A strict-correlation bound on the ground state of five electrons hopping on 9 sites of a simple cubic lattice

A finite lattice model has five spin-½ electrons, at most two per site. The sites are A (1,0,0), B (1,1,0), C (2,1,0), D (0,2,0), E (1,2,0), F (1,1,1), G (2,1,1), H (1,2,1), J (2,1,2). The Coulomb pair energy 100/r is rounded to w = 100, 71, 58, 50, 45, 41, 33 at squared distances r² = 1, 2, 3, 4, 5, 6, 9. A pair on one site has w = 200. A trap 20r² around F gives the rounded site energies v = A 40, B 20, C 40, D 60, E 40, F 0, G 20, H 20, J 40. With n_i counting the particles on site i, the Hamiltonian is Ĥ = T + Σ v_i n_i + W, where W is the total repulsion and T hops with amplitude −t = −30 along the bonds AB, BC, BE, BF, CG, DE, EH, FG, FH, GJ. E₀ is its lowest eigenvalue.

Bounds are rounded outwards (lower ones down, upper ones up). Gaps come from the printed numbers.

The pair energies are
    A   B   C   D   E   F   G   H   J
A 200 100  71  45  50  71  58  45  41
B     200 100  71 100 100  71  71  45
C         200  45  71  71 100  58  50
D             200 100  58  41  71  33
E                 200  71  58 100  41
F                     200 100 100  71
G                         200  71 100
H                             200  58
J                                 200

Upper bounds. Without hopping, the best configuration (list of occupied sites) is ACDHJ, with repulsion 71 + 45 + 45 + 41 + 45 + 58 + 50 + 71 + 33 + 58 = 517 and site energy 200, so E₀ ≤ 717. A trial vector from diagonalizing 3024 states of least |S_z| gives E₀ ≤ 588.24, with ⟨n⟩ = A 0.87, B 0.30, C 0.39, D 0.70, E 0.44, F 0.37, G 0.50, H 0.56, J 0.87. Gaps are relative to the 128.76 that hopping gains.

Lower bounds. For any potential u, Ĥ = (T + Σ (v_i + u_i) n_i) + (W − Σ u_i n_i). The first part describes free fermions, and is at least the sum of its lowest filled levels, which are rounded down here. The second is classical, and is at least its minimum over the 882 configurations.
1. Take u = 0. The filled levels sum to −2·58.99 − 2·12.12 − 1.39 = −143.61. The classical minimum is 517, at ACDHJ. So E₀ ≥ 373.39 (gap 167%).
2. Take u = −v, which leaves bare hopping. The filled levels sum to −2·78.52 − 2·43.46 − 26.64 = −270.60. The classical minimum is 517 + 200 = 717, at ACDHJ. So E₀ ≥ 446.40 (gap 110%).
3. Take the mean field of the trial occupations, Σ_{j≠i} w_ij ⟨n_j⟩ + 100⟨n_i⟩, rounded and shifted: u = (12, 99, 44, 0, 60, 94, 77, 54, 4). The filled levels sum to 2·12.32 + 2·29.92 + 42.47 = 126.95. The classical minimum is 608 − 214 = 394, at ACEFJ. So E₀ ≥ 520.95 (gap 52%).
4. Maximize over u, which is Kohn–Sham theory with the strictly correlated functional, and round: u = (20, 91, 32, 0, 59, 85, 77, 53, 13). The filled levels sum to 2·9.25 + 2·33.58 + 45.70 = 131.36. The classical minimum is 567 − 169 = 398, at ADEGJ (tied with BDGHJ). So E₀ ≥ 529.36 (gap 46%).

Before u is rounded, mixtures of the free ground states and of the classical minima share one density, A 0.56, B 0.44, C 0.42, D 0.61, E 0.53, F 0.39, G 0.58, H 0.47, J 1.00 (uncertified). The determinant of the filled levels is itself a trial state, with energy at most 643.3. The gap of 58.88 has two sources: the trial vector lies 26.87 above step 4's sum of levels and 32.01 above its classical minimum. Eight of the vector's likeliest configurations are
configuration | repulsion W | Σu | W − Σu above its minimum | probability
ACDHJ | 517 | 118 | 1 | 0.087
ADGHJ | 563 | 163 | 2 | 0.074
ACDFJ | 556 | 150 | 8 | 0.045
AEGHJ | 622 | 222 | 2 | 0.038
ADEGJ | 567 | 169 | 0 | 0.038
ACEHJ | 585 | 177 | 10 | 0.038
ADFHJ | 593 | 171 | 24 | 0.037
ABDHJ | 580 | 177 | 5 | 0.032

Changing the hopping, with u optimized anew and each gap relative to that hopping's gain:
t | E₀ ≥, with u = 0 | E₀ ≥, best u | E₀ ≤ | gap
2 | 574.7 | 715.28 | 716.27 | 136%
5 | 564.0 | 706.65 | 712.44 | 127%
20 | 457.5 | 610.32 | 652.26 | 65%
30 | 373.3 | 529.36 | 588.24 | 46%
50 | 198.7 | 362.78 | 437.24 | 27%
200 | −1146.2 | −956.75 | −869.53 | 5.5%